H in a trap and in an electric field of 0.05, m = 1: a two-sided bound from Temple's inequality, and the terms that raise the lower bound

An electron moves at distance r from a nucleus of charge 1 fixed at the origin. A harmonic trap of frequency 0.1 is centred on the origin. An electric field of 0.05 is parallel to z. E is the lowest level with angular momentum 1 about the z axis. In atomic units
  H = −∇²/2 + V, with V = −1/r + z/20 + r²/200.
The task is to bound E from both sides, without a basis set. Proved bounds are rounded outwards at each step, starting from unrounded values. The window and the final percentages come from the printed energies, and a number after “at most” is rounded up.

The configurations are |z| ≤ r. The lowest state is unique and has no nodes beyond those that its symmetry forces, so it is χ times a function of r and z, where χ = x + iy. As ∇²χ = 0, ∇²(χf) = χΔf, where Δf = ∇²f + 2∇χ·∇f/χ. Then
  |∇r|² = 1, |∇z|² = 1, ∇r·∇z = z/r, Δr = 4/r, Δz = 0.

Let E₁ be the next level among states of this form, or the start of their continuum if there is none. On these states (H − E)(H − E₁) ≥ 0, as no level lies between. For a trial state with mean ⟨H⟩ < E₁ and variance σ² = ⟨H²⟩ − ⟨H⟩², that gives
  ⟨H⟩ − σ²/(E₁ − ⟨H⟩) ≤ E ≤ ⟨H⟩ (Temple's inequality).
E₁ may be replaced by a proved lower bound that is still above ⟨H⟩, but not by a variational estimate, which is too high. So first bound E₁ from below.

Share the kinetic energy between K = −κ∇²/2 − 1/r and L = −η²∇²/2 + z/20 + r²/200, with κ + η² = 1.
Take K first. This is hydrogen-like, with levels −1/(2κn²), and among all states with this angular momentum about the axis there is one with n = 2 below those with n = 3. So its two lowest levels are at least K₀ = −1/(8κ) and K₁ = −1/(18κ).
Now take L. This is an oscillator with frequencies 0.1η across the axis and 0.1η along it, whose potential is lowest at −0.125. So its two lowest levels are at least L₀ = 0.25η − 0.125 and L₁ = 0.35η − 0.125.
By Weyl's inequality, E₁ is at least K₁ + L₀ and at least K₀ + L₁. Scan η from 0 to 0.95 in steps of 0.05. Some of the results, including the best, are:
  η | K₁ + L₀ | K₀ + L₁
  0 | −0.181 | −0.250
  0.3 | −0.112 | −0.158
  0.6 | −0.062 | −0.111
  0.9 | −0.193 | −0.468
  0.65 | −0.059 | −0.114
The best is η = 0.65, which proves E₁ ≥ −0.059.

So use E₁ ≥ −0.059. Now take ψ = χP exp(−S). For any function g,
  H(χg exp(−S)) = χ(Wg + ∇S·∇g − Δg/2) exp(−S), with W = V + ΔS/2 − |∇S|²/2.
The variance is the mean square of Hψ/ψ − ⟨H⟩, the deviation of the local energy. Each round shows how much of it lies in a few regions, but chooses its term by scanning a fixed list of 18 terms for P and 3 for S, with S limited to three terms in all. A constant in a denominator is tried at two values, and the better is used. Terms are ranked by the lower bound that they give, or by ⟨H⟩ if they give none. The best term, one of the next four, the one with the lowest ⟨H⟩ and a few drawn at random are shortlisted and optimized more thoroughly, and the best of them is kept. A large variational calculation, which is no part of the proof, is done first to set the regions and the constants, to measure gains and to judge when to stop.
The tables below are only computed. Those of the shortlists use unrounded values, and leave out near-ties with the best. For each state that is kept, P is optimized again after S is rounded, and ⟨H⟩ and σ² are enclosed by quadrature with rigorous error bounds.

Start with S = 0.71r and P = 1. The local energy is
  W = 0.42/r − 0.25205 + 0.05z + 0.005r²,
so its mean and variance follow from those of its terms, which are shown rounded:
  term | mean | covariances with the terms so far
  1/r | 0.35500 | 0.04201
  z | 0.0000 | 0.0000, 2.976
  r² | 14.878 | −1.761, 0.00, 191.8
Then ⟨H⟩ ≈ −0.02856 and σ² ≤ 0.0123. As ⟨H⟩ is above −0.059, this gives no lower bound yet.

Round 1. Of four regions, which may overlap, those with the most variance are:
  region | probability | share of σ² | mean deviation there
  r < 2 | 16% | 26% | 0.09
  r > 8 | 1% | 10% | 0.23
  z > 0.6 | 35% | 37% | 0.08
With S = αr, some shortlisted terms for P have these values of ∇S·∇g − Δg/2:
  g = 1/(10 + r − z): 2/(r(10 + r − z)²) − α/(10 + r − z)² + αz/(r(10 + r − z)²) − 2/(10 + r − z)³ + 2z/(r(10 + r − z)³)
  g = rz: 2αz − 3z/r
  g = r²: 2αr − 5
With all the parameters optimized again for each shortlisted term:
  term | its coefficient | ⟨H⟩ | σ² | lower bound
  1/(10 + r − z) in P | −9.0 | −0.0541 | 0.00907 | none
  rz in P | −0.035 | −0.0553 | 0.00993 | none
  z in S | 0.26 | −0.0711 | 0.00457 | −0.448
  r² in P | −0.0087 | −0.0326 | 0.00897 | none
Keep z in S. Rounded, S = 0.69r + 0.26z and P = 1.
Then ⟨H⟩ ≈ −0.07113 and σ² ≤ 0.00458. Temple's correction is at most 0.00458/0.0121 ≤ 0.379, which proves −0.451 ≤ E ≤ −0.0711.

Round 2. Of four regions, which may overlap, those with the most variance are:
  region | probability | share of σ² | mean deviation there
  r < 2 | 10% | 41% | 0.09
  r > 8 | 6% | 34% | 0.11
  z < −5 | 9% | 24% | 0.02
With S = αr + βz, some shortlisted terms for P have these values of ∇S·∇g − Δg/2:
  g = z/(10 + r): αz/(r(10 + r)) + β/(10 + r) + 3z/(r(10 + r)²) − αz/(10 + r)² − βz²/(r(10 + r)²) − z/(10 + r)³
  g = r: −2/r + α + βz/r
  g = z³/r: −3z/r + 4z³/r³ + 2αz³/r² + 3βz²/r − βz⁴/r³
With all the parameters optimized again for each shortlisted term:
  term | its coefficient | ⟨H⟩ | σ² | lower bound
  z/(10 + r) in P | −1.4 | −0.07187 | 0.00432 | −0.408
  r in P | 0.61 | −0.07694 | 0.00134 | −0.1514
  z³/r in P | 0.0046 | −0.07181 | 0.00431 | −0.408
  r² in S | 0.028 | −0.07925 | 3.91×10⁻⁴ | −0.0986
Keep r² in S. Rounded, S = 0.45r + 0.3z + 0.028r² and P = 1.
Then ⟨H⟩ ≈ −0.07916 and σ² ≤ 3.94×10⁻⁴. Temple's correction is at most 3.94×10⁻⁴/0.0201 ≤ 0.0197, which proves −0.0989 ≤ E ≤ −0.0791.

Round 3. Of four regions, which may overlap, those with the most variance are:
  region | probability | share of σ² | mean deviation there
  r < 2 | 7% | 31% | −0.011
  z < −5 | 7% | 15% | −0.025
  z > 0.6 | 8% | 26% | −0.010
With S = αr + βz + γr², some shortlisted terms for P have these values of ∇S·∇g − Δg/2:
  g = r: −2/r + α + βz/r + 2γr
  g = z: αz/r + β + 2γz
  g = z/(2 + r): αz/(r(2 + r)) + β/(2 + r) + 2γz/(2 + r) + 3z/(r(2 + r)²) − αz/(2 + r)² − βz²/(r(2 + r)²) − 2γrz/(2 + r)² − z/(2 + r)³
With all the parameters optimized again for each shortlisted term:
  term | its coefficient | ⟨H⟩ | σ² | lower bound
  r in P | −0.071 | −0.07929 | 3.62×10⁻⁴ | −0.0971
  z in P | no gain (meaning under about 1% of what is left to gain)
  1/(3 + r − z) in P | 6.8 | −0.08005 | 8.31×10⁻⁵ | −0.0840
  z/(2 + r) in P | 0.42 | −0.07982 | 1.35×10⁻⁴ | −0.0863
Keep 1/(3 + r − z) in P. Rounded, S = 0.31r + 0.38z + 0.038r² and P = 1 + 7/(3 + r − z).
Then ⟨H⟩ ≈ −0.080035 and σ² ≤ 8.47×10⁻⁵. Temple's correction is at most 8.47×10⁻⁵/0.0210 ≤ 0.00404, which proves −0.08408 ≤ E ≤ −0.08003.

Round 4. Of four regions, which may overlap, those with the most variance are:
  region | probability | share of σ² | mean deviation there
  r < 2 | 6% | 30% | −0.008
  r > 8 | 3% | 7% | within ±0.0005
  z > 0.6 | 7% | 23% | 0.002
With S = αr + βz + γr², some shortlisted terms for P have these values of ∇S·∇g − Δg/2:
  g = z³/r: −3z/r + 4z³/r³ + 2αz³/r² + 3βz²/r − βz⁴/r³ + 4γz³/r
  g = z³: −3z + 3αz³/r + 3βz² + 6γz³
  g = rz: −3z/r + 2αz + βr + βz²/r + 4γrz
With all the parameters optimized again for each shortlisted term:
  term | its coefficient | ⟨H⟩ | σ² | lower bound
  z³/r in P | −0.0040 | −0.080084 | 7.21×10⁻⁵ | −0.08350
  z³ in P | −0.00066 | −0.080093 | 6.62×10⁻⁵ | −0.08323
  rz in P | −0.014 | −0.080122 | 3.65×10⁻⁵ | −0.08185
  z/(2 + r) in P | 0.37 | −0.080087 | 5.07×10⁻⁵ | −0.08249
Keep rz in P. Rounded, S = 0.38r + 0.29z + 0.0363r² and P = 1 + 1.9/(3 + r − z) − 0.015rz.
Then ⟨H⟩ ≈ −0.080117 and σ² ≤ 3.71×10⁻⁵. Temple's correction is at most 3.71×10⁻⁵/0.0211 ≤ 0.00176, which proves −0.08188 ≤ E ≤ −0.08011.

Round 5. Of four regions, which may overlap, those with the most variance are:
  region | probability | share of σ² | mean deviation there
  r < 2 | 7% | 24% | −0.002
  z < −5 | 9% | 24% | −0.0052
  z > 0.6 | 8% | 28% | −0.001
With S = αr + βz + γr², some shortlisted terms for P have these values of ∇S·∇g − Δg/2:
  g = r²z²: −r² − 9z² + 4αrz² + 2βr²z + 2βz³ + 8γr²z²
  g = z/(10 + r): αz/(r(10 + r)) + β/(10 + r) + 2γz/(10 + r) + 3z/(r(10 + r)²) − αz/(10 + r)² − βz²/(r(10 + r)²) − 2γrz/(10 + r)² − z/(10 + r)³
  g = z⁴: −6z² + 4αz⁴/r + 4βz³ + 8γz⁴
  g = 1/(2 + r): 2/(r(2 + r)²) − α/(2 + r)² − βz/(r(2 + r)²) − 2γr/(2 + r)² − 1/(2 + r)³
With all the parameters optimized again for each shortlisted term:
  term | its coefficient | ⟨H⟩ | σ² | lower bound
  r²z² in P | 0.000038 | −0.080133 | 3.44×10⁻⁵ | −0.08176
  z³/r in P | −0.0035 | −0.080147 | 2.94×10⁻⁵ | −0.08154
  r in P | no gain
  z/(10 + r) in P | 0.79 | −0.080155 | 2.28×10⁻⁵ | −0.08123
  z⁴ in P | 0.000065 | −0.080143 | 3.10×10⁻⁵ | −0.08161
  1/(2 + r) in P | 0.94 | −0.080130 | 2.83×10⁻⁵ | −0.08147
Keep z/(10 + r) in P. Rounded, S = 0.37r + 0.34z + 0.038r² and P = 1 + 2/(3 + r − z) − 0.012rz + 0.75z/(10 + r).
Then ⟨H⟩ ≈ −0.080155 and σ² ≤ 2.31×10⁻⁵. Temple's correction is at most 2.31×10⁻⁵/0.0211 ≤ 0.00110, which proves −0.08126 ≤ E ≤ −0.08015.

Round 6. Of four regions, which may overlap, those with the most variance are:
  region | probability | share of σ² | mean deviation there
  r < 2 | 7% | 32% | −0.002
  z < −5 | 10% | 20% | −0.0012
  z > 0.6 | 8% | 28% | −0.0006
With S = αr + βz + γr², some shortlisted terms for P have these values of ∇S·∇g − Δg/2:
  g = r²z: −7z + 3αrz + βr² + 2βz² + 6γr²z
  g = 1/(50 + r²): 5/(50 + r²)² − 2αr/(50 + r²)² − 2βz/(50 + r²)² − 4γr²/(50 + r²)² − 4r²/(50 + r²)³
  g = r³: −9r + 3αr² + 3βrz + 6γr³
With all the parameters optimized again for each shortlisted term:
  term | its coefficient | ⟨H⟩ | σ² | lower bound
  r²z in P | 0.00082 | −0.080166 | 1.54×10⁻⁵ | −0.08089
  1/(50 + r²) in P | −15 | −0.080166 | 1.13×10⁻⁵ | −0.08070
  z³ in P | −0.00019 | −0.080156 | 2.20×10⁻⁵ | −0.08120
  1/(2 + r) in P | 0.93 | −0.080171 | 1.32×10⁻⁵ | −0.08079
  r³ in P | −0.00054 | −0.080169 | 1.43×10⁻⁵ | −0.08084
Keep 1/(50 + r²) in P, although 1/(2 + r) in P gives a lower ⟨H⟩. Rounded, S = 0.41r + 0.34z + 0.037r² and P = 1 + 0.96/(3 + r − z) − 0.009rz + 0.67z/(10 + r) − 14/(50 + r²).
Then ⟨H⟩ ≈ −0.0801670 and σ² ≤ 1.15×10⁻⁵. Temple's correction is at most 1.15×10⁻⁵/0.0211 ≤ 5.46×10⁻⁴, which proves −0.080713 ≤ E ≤ −0.080166.

Round 7. Of four regions, which may overlap, those with the most variance are:
  region | probability | share of σ² | mean deviation there
  r < 2 | 7% | 22% | −0.0016
  z < −5 | 9% | 26% | −0.0033
  z > 0.6 | 8% | 29% | −0.0034
With S = αr + βz + γr², some shortlisted terms for P have these values of ∇S·∇g − Δg/2:
  g = rz²: −r − 4z²/r + 3αz² + 2βrz + βz³/r + 6γrz²
With all the parameters optimized again for each shortlisted term:
  term | its coefficient | ⟨H⟩ | σ² | lower bound
  z/(2 + r) in P | −0.13 | −0.0801741 | 8.80×10⁻⁶ | −0.080590
  rz² in P | 0.00055 | −0.0801865 | 3.94×10⁻⁶ | −0.080373
  r in P | −0.034 | −0.0801735 | 8.92×10⁻⁶ | −0.080595
  1/(10 + r − z) in P | 19 | −0.0801902 | 2.26×10⁻⁶ | −0.080297
Keep 1/(10 + r − z) in P. Rounded, S = 0.36r + 0.356z + 0.04r² and P = 1 + 1.3/(3 + r − z) − 0.0135rz + 0.47z/(10 + r) − 48/(50 + r²) + 19/(10 + r − z).
Then ⟨H⟩ ≈ −0.0801897 and σ² ≤ 2.32×10⁻⁶. Temple's correction is at most 2.32×10⁻⁶/0.0211 ≤ 1.10×10⁻⁴, which proves −0.080300 ≤ E ≤ −0.080189.

Round 8. Of four regions, which may overlap, those with the most variance are:
  region | probability | share of σ² | mean deviation there
  r < 2 | 7% | 23% | 0.0006
  z < −5 | 10% | 18% | −0.0009
  z > 0.6 | 8% | 33% | within ±0.00005
With S = αr + βz + γr², some shortlisted terms for P have these values of ∇S·∇g − Δg/2:
  g = 1/(10 + r): 2/(r(10 + r)²) − α/(10 + r)² − βz/(r(10 + r)²) − 2γr/(10 + r)² − 1/(10 + r)³
  g = r²: −5 + 2αr + 2βz + 4γr²
With all the parameters optimized again for each shortlisted term:
  term | its coefficient | ⟨H⟩ | σ² | lower bound
  1/(10 + r) in P | −38 | −0.0801927 | 9.80×10⁻⁷ | −0.080239
  z/(2 + r) in P | 0.47 | −0.0801920 | 1.31×10⁻⁶ | −0.080254
  z³/r in P | −0.0014 | −0.0801921 | 1.22×10⁻⁶ | −0.080250
  z⁴ in P | 0.000022 | −0.0801910 | 1.91×10⁻⁶ | −0.080281
  r² in P | 0.0019 | −0.0801903 | 2.16×10⁻⁶ | −0.080292
Keep 1/(10 + r) in P. Rounded, S = 0.355r + 0.425z + 0.039r² and P = 1 + 1.6/(3 + r − z) − 0.0004rz − 0.98z/(10 + r) − 53/(50 + r²) + 65.9/(10 + r − z) − 38.8/(10 + r).
Then ⟨H⟩ ≈ −0.08019256 and σ² ≤ 1.01×10⁻⁶. Temple's correction is at most 1.01×10⁻⁶/0.0211 ≤ 4.79×10⁻⁵, which proves −0.0802405 ≤ E ≤ −0.0801925.
Only eight rounds were planned, so stop here.

The window is 4.8×10⁻⁵ wide. The large variational calculation gives E ≈ −0.0801938 and E₁ ≤ 0.027 (computed). So 97% of the window lies below E, and a better bound on E₁ could cut Temple's correction by at most 81%.